Ground state of a quantum graph with two independent loops and eight Dirichlet ends

The wires are AB, AD, BC, BE, CD, DG, EF, EH, FH, GI, GJ, IK, JL, KM, LN, AO, CO, FO, HO, IO, JO, KO, LO of length 1. On each, the Hamiltonian is −d²/dx². At an end marked O, ψ = 0. At the vertices A to N, ψ is continuous and its outgoing slopes add up to zero. Bound the lowest level λ₁.

Bounds are rounded outwards (lower ones down, upper ones up), and the tabulated energies are rounded up. Gaps come from the printed bounds.

The total length is 23, and cutting KM or LN would isolate a part from O, so rearrangement onto an interval with one free end gives λ₁ ≥ π²/2116 ≥ 0.00466.

The torsion function w solves −w″ = 1. Its vertex values, named after the vertices, obey Σ(own − neighbour's)/ℓ = Σℓ/2, summed over a vertex's wires, of lengths ℓ:

6A − 2B − 2D = 3
−2A + 6B − 2C − 2E = 3
−2B + 6C − 2D = 3
−2A − 2C + 6D − 2G = 3
−2B + 6E − 2F − 2H = 3
−2E + 6F − 2H = 3
−2D + 6G − 2I − 2J = 3
−2E − 2F + 6H = 3
−2G + 6I − 2K = 3
−2G + 6J − 2L = 3
−2I + 6K − 2M = 3
−2J + 6L − 2N = 3
−2K + 2M = 1
−2L + 2N = 1

So (A, B, C, D, E, F, G, H, I, J, K, L, M, N) = (548, 676, 548, 671, 635, 466, 620, 466, 446, 446, 421, 421, 520, 520)/198.

wire | ℓ | w, with x from the first end | maximum | ∫w | ∫w²
AB | 1 | 274/99 + 227x/198 − x²/2 | 3.414 at B | 3.174 | 10.112
AD | 1 | 274/99 + 37x/33 − x²/2 | 61/18 at D | 3.162 | 10.029
BC | 1 | 338/99 − 29x/198 − x²/2 | 3.414 at B | 3.174 | 10.112
BE | 1 | 338/99 + 29x/99 − x²/2 | 3.457 at x = 29/99 | 112/33 | 11.524
CD | 1 | 274/99 + 37x/33 − x²/2 | 61/18 at D | 3.162 | 10.029
DG | 1 | 61/18 + 8x/33 − x²/2 | 3.418 at x = 8/33 | 3.343 | 11.185
EF | 1 | 635/198 − 35x/99 − x²/2 | 3.207 at E | 63/22 | 8.263
EH | 1 | 635/198 − 35x/99 − x²/2 | 3.207 at E | 63/22 | 8.263
FH | 1 | 233/99 + x/2 − x²/2 | 2.479 at x = 1/2 | 2.437 | 5.940
GI | 1 | 310/99 − 25x/66 − x²/2 | 3.131 at G | 2.775 | 7.768
GJ | 1 | 310/99 − 25x/66 − x²/2 | 3.131 at G | 2.775 | 7.768
IK | 1 | 223/99 + 37x/99 − x²/2 | 2.322 at x = 37/99 | 25/11 | 5.168
JL | 1 | 223/99 + 37x/99 − x²/2 | 2.322 at x = 37/99 | 25/11 | 5.168
KM | 1 | 421/198 + x − x²/2 | 2.626 at M | 2.460 | 6.072
LN | 1 | 421/198 + x − x²/2 | 2.626 at N | 2.460 | 6.072
AO | 1 | 274/99 − 449x/198 − x²/2 | 2.768 at A | 1.467 | 2.792
CO | 1 | 274/99 − 449x/198 − x²/2 | 2.768 at C | 1.467 | 2.792
FO | 1 | 233/99 − 367x/198 − x²/2 | 2.354 at F | 1.260 | 2.051
HO | 1 | 233/99 − 367x/198 − x²/2 | 2.354 at H | 1.260 | 2.051
IO | 1 | 223/99 − 347x/198 − x²/2 | 2.253 at I | 1.210 | 1.887
JO | 1 | 223/99 − 347x/198 − x²/2 | 2.253 at J | 1.210 | 1.887
KO | 1 | 421/198 − 161x/99 − x²/2 | 2.126 at K | 1.146 | 1.693
LO | 1 | 421/198 − 161x/99 − x²/2 | 2.126 at L | 1.146 | 1.693

For a positive function, the least value of −w″/w is a lower bound (Barta), so λ₁ ≥ 1/max w ≥ 0.2892. As a trial state, w gives λ₁ ≤ ∫w/∫w² ≈ 52.755/140.32, at most 0.3760.

Grounding one more vertex (ψ = 0 there) gives a lowest level of at most λ₂. The new torsion function peaks at 2.492 for A, 2.585 for B, 2.492 for C, 2.595 for D, 2.991 for E, 3.217 for F, 3.029 for G, 3.217 for H, 3.304 for I, 3.304 for J, 3.399 for K, 3.399 for L, 3.429 for M and 3.429 for N. With A grounded it has B = 590/309, C = 548/309, D = 1181/618, E = 1517/618, F = 611/309, G = 760/309, H = 611/309, I = 613/309, J = 613/309, K = 1231/618, L = 1231/618, M = 770/309, N = 770/309 and peaks at M and at N, so Barta gives λ₂ ≥ 0.401.

With more digits, the energy of w is 52.7551/140.318 ≈ 0.37597, and its variance is 23/140.318 − 0.37597² ≈ 0.02256. Temple's bound is 0.37597 − 0.02256/(0.401 − 0.37597), which leaves nothing. Each further step solves −v″ = w and replaces w by v. The table gives its energy and variance, and Temple's bound both with λ₂ ≥ 0.401 and with λ₂ ≥ 0.547, which an exact count of levels proves.

step | upper | variance | lower, with 0.401 | with 0.547 | smaller gap/upper | time so far
1 | 0.3760 | 0.02256 | no bound | 0.2440 | 35% | <1 ms
2 | 0.36825 | 0.000764 | 0.3449 | 0.3639 | 1.2% | 4 ms
3 | 0.36653 | 0.00023 | 0.3598 | 0.3652 | 0.36% | 8 ms
4 | 0.36592 | 8.46×10⁻⁵ | 0.36350 | 0.36545 | 0.13% | 10 ms

With the bound on λ₂ at 1.49 times the last energy, this converges slowly. On a wire of length ℓ, a solution of energy k² is fixed by its end values, which allows an exact count. The number of levels below k² is Σ⌊kℓ/π⌋ plus the number of negative Gaussian pivots of the vertex matrix with diagonal Σ cot kℓ and off-diagonals −1/sin kℓ.

Here every kℓ is below π, so only the pivots count.

k | pivots, A to N | count
0.6045 | 4.34, 3.63, 3.49, 2.22, 2.95, 3.29, 2.74, 0.690, 2.88, 2.13, 2.89, 2.70, 0.299, 0.0066 | 0
0.6046 | 4.34, 3.63, 3.49, 2.22, 2.95, 3.29, 2.74, 0.688, 2.87, 2.12, 2.88, 2.69, 0.297, −0.0032 | 1

The count alone gives 0.36542 ≤ λ₁ ≤ 0.36555. The iteration's best lower bound is sharper, so in all 0.36545 ≤ λ₁ ≤ 0.36555.